Inner projections for two particles in a three-dimensional trap, with dipolar repulsion

Two particles in ℝ³ have H = ½(p₁² + p₂² + r₁² + r₂²) + V in oscillator units, with V = 8/r³ at distance r. E is the lowest level with relative angular momentum 3 (as for polarized fermions) and an unexcited centre of mass.

Bounds are rounded outwards (lower ones down, upper ones up). Gaps come from the printed numbers.

Write the state as f(r) times the free r³ exp(−r²/4). On f, H = 6 + K + V, and means ⟨…⟩ have the weight r⁸ exp(−r²/2). Here Krᵏ = k rᵏ − k(k + 7) rᵏ⁻², so Kr = −8/r + r and Kr² = −18 + 2r². Its levels are 0, 2, 4, … ⟨Krᵏ⟩ = 0 and ⟨r⟩ = μ = (128/35)√(2/π) ≈ 2.917978 give ⟨r⁻¹⟩ = (1/8)μ, ⟨r²⟩ = 9, ⟨r³⟩ = 10μ, ⟨r⁴⟩ = 99, ⟨r⁵⟩ = 120μ, ⟨r⁶⟩ = 1287 and ⟨r⁷⟩ = 1680μ.

Schwarz's inequality gives V ≥ |g⟩⟨g|/⟨g²/V⟩ for any g. Choosing g = (K − ε)f makes this weaker repulsion solvable: it lifts as many of K's levels above ε as the quadratic form G = ⟨fg⟩ + ⟨g²/V⟩ has negative directions. Try f = 1, with Kf = 0 and 1/V = r³/8:
⟨r³f²⟩ = ⟨r³⟩ = 10μ.
So G ≈ 3.6475ε² − ε, negative from 0 to 0.274. Hence E − 6 ≥ 0.274.

At ε = 0.416, one level must be lifted:
f = 1 + 1.8r − 0.12r²
g = −14.4/r + 1.744 + 1.0512r − 0.19008r²
⟨fg⟩ ≈ ⟨−14.4/r − 24.176 + 5.9184r + 1.4928r² − 0.468288r³ + 0.0228096r⁴⟩ ≈ −10.130
⟨g²/V⟩ ≈ ⟨25.92r − 6.2784r² − 3.404128r³ + 1.142611r⁴ + 0.0552528r⁵ − 0.04995302r⁶ + 0.004516301r⁷⟩ ≈ 10.113.
G ≈ −0.017 < 0, so E − 6 ≥ 0.416. Bazley's projection on 1, 2, 4, 8 and 16 of K's eigenfunctions gives 0.274, 0.365, 0.407, 0.4176 and 0.418908.

Building f from the first n of 1, r, r², …, with Rayleigh–Ritz in the same, encloses E − 6. Gaps are relative to V's shift of this level, about 0.419.
n | lower | upper | gap | time
2 | 0.402 | 0.422 | 4.8% | 8 ms
3 | 0.4166 | 0.4194 | 0.67% | 10 ms
4 | 0.41863 | 0.41904 | 0.098% | 10 ms
6 | 0.4189913 | 0.4189982 | 0.0016% | 20 ms
8 | 0.41899750 | 0.41899807 | 0.00014% | 30 ms
12 | 0.41899776 | 0.41899788 | 2.9×10⁻⁵% | 60 ms
16 | 0.4189978533 | 0.4189978583 | 1.2×10⁻⁶% | 0.11 s
So 6.4189978533 ≤ E ≤ 6.4189978583.